Hydrogen in a spherical cavity: Temple and Lehmann bounds

In atomic units, H = −½∇² − 1/r acts in the 3D continuum region r < 1, with ψ = 0 at r = 1. Enclose E, the second level with ℓ = 1. Levels are counted within that sector.

Bounds, including intermediate ones, are rounded outwards (lower ones down, upper ones up). Gaps and percentages come from the printed numbers.

If E < ρ ≤ E₃, the third level, then (H − E)(H − ρ) ≥ 0. That gives Temple's E ≥ ⟨H⟩ − variance/(ρ − ⟨H⟩) whenever ⟨H⟩ < ρ. Removing the wall at r = 1 lowers every level, to the Coulomb level n = 1 + 3 = 4, so E₃ ≥ −1²/(2·4²) = −0.03125. A share 0.046 of the kinetic energy holds −1/r above its level n = 2, −0.125/0.046. The other 0.954 sees the empty cavity, whose third level exceeds 59.44, so E₃ ≥ 0.954·59.44 − 0.125/0.046 ≥ 53.98. The tangent 1/r ≤ (11/32)/r² + 8/11 turns the empty cavity's Bessel order 3/2 into 5/4. That function's third positive zero exceeds 10.54, so E₃ ≥ 10.54²/2 − 8/11 ≥ 54.81. Rounding down, take ρ = 54.

Put r = x and write the radial function as r f(x). On 0 < x < 1,
  Hf = [−x f″ − 4f′ − 2f]/(2x).
The measure is x⁴ dx, and f needs f(1) = 0. The first four basis functions are
  f₁ = 1 − x,  Hf₁ = 1/x + 1
  f₂ = x − x²,  Hf₂ = −2/x + 4 + x
  f₃ = x² − x³,  Hf₃ = −5 + 8x + x²
  f₄ = x³ − x⁴,  Hf₄ = −9x + 13x² + x³
i, j | ⟨fᵢ, fⱼ⟩ | ⟨fᵢ, Hfⱼ⟩ | ⟨Hfᵢ, Hfⱼ⟩
1, 1 | 1/105 | 1/12 | 31/30
1, 2 | 1/168 | 2/35 | 1
2, 2 | 1/252 | 13/280 | 127/105
1, 3 | 1/252 | 1/24 | 139/140
2, 3 | 1/360 | 19/504 | 1097/840
3, 3 | 1/495 | 83/2520 | 94/63
1, 4 | 1/360 | 2/63 | 119/120
2, 4 | 1/495 | 13/420 | 3427/2520
3, 4 | 1/660 | 113/3960 | 677/420
4, 4 | 1/858 | 17/660 | 24811/13860

The 2×2 secular equation 5ε² − 196ε + 1278 = 0 has roots 8.2616 and 30.939 (rounded up), so E ≤ 30.939. Lehmann's vector, which maximizes the Temple bound, is near
  f = 3f₁ − 4f₂ = 3 − 7x + 4x²,
  Hf = 11/x − 13 − 4x,
with ⟨H⟩ = 153/8 ≈ 19.1 and variance 367.0. Subtracting 367.0/34.9 ≈ 10.5 gives E ≥ 8.6.
The 3×3 secular equation 4ε³ − 423ε² + 11028ε − 64317 = 0 has roots 8.2255, 28.197 and 69.328 (rounded up), so E ≤ 28.197. Lehmann's vector is near
  f = 7f₁ − 18f₂ + 10f₃ = 7 − 25x + 28x² − 10x³,
  Hf = 43/x − 115 + 62x + 10x²,
with ⟨H⟩ = 3905/138 ≈ 28.297 and variance 61.26. Subtracting 61.26/25.70 ≈ 2.384 gives E ≥ 25.91.
The 4×4 secular equation ε⁴ − 226.000ε³ + 14876.7ε² − 323749ε + 1.77737e6 ≈ 0 has roots 8.2232, 27.553, 60.449 and 129.78 (rounded up), so E ≤ 27.553. Lehmann's vector is near
  f = 5f₁ + 3f₂ − 33f₃ + 23f₄ = 5 − 2x − 36x² + 56x³ − 23x⁴,
  Hf = −1/x + 182 − 468x + 266x² + 23x³,
with ⟨H⟩ = 135343/4880 ≈ 27.734 and variance 13.81. Subtracting 13.81/26.27 ≈ 0.526 gives E ≥ 27.208.

More polynomials close the gap, which is given relative to Δ = E₃ − E ≈ 29.3:
functions | Ritz upper | Temple with Ritz's vector | Lehmann lower | gap/Δ | seconds
2 | 31 | 7 | 8 | 0.78 | 0.003
3 | 28.2 | 25.4 | 25.9 | 0.078 | 0.003
4 | 27.56 | 26.42 | 27.25 | 0.011 | 0.003
5 | 27.481 | 27.404 | 27.451 | 0.0010 | 0.005
7 | 27.47402 | 27.47357 | 27.47380 | 7.5e-6 | 0.007
9 | 27.47399532 | 27.47399447 | 27.47399494 | 1.3e-8 | 0.01

The lower bound that each floor gives, with four functions (the last is min Hψ/ψ for a polynomial with two nodes):
floor | ρ | Lehmann
free atom | −0.03125 | no bound
shared kinetic energy | 53.98 | 27.250
inverse-square tangent | 54.81 | 27.266
local energy | 56.7 | 27.302
At ρ = 54, raising the lower bound from 27.25 to 27.47399494 closes 72% of the 4-function gap.

Local-energy bounds on the same level as the outer wall moves:
outer wall's r | lower | upper
0.7 | 57.524 | 57.525
0.9 | 34.212 | 34.213
1 | 27.473 | 27.474
1.3 | 15.833 | 15.834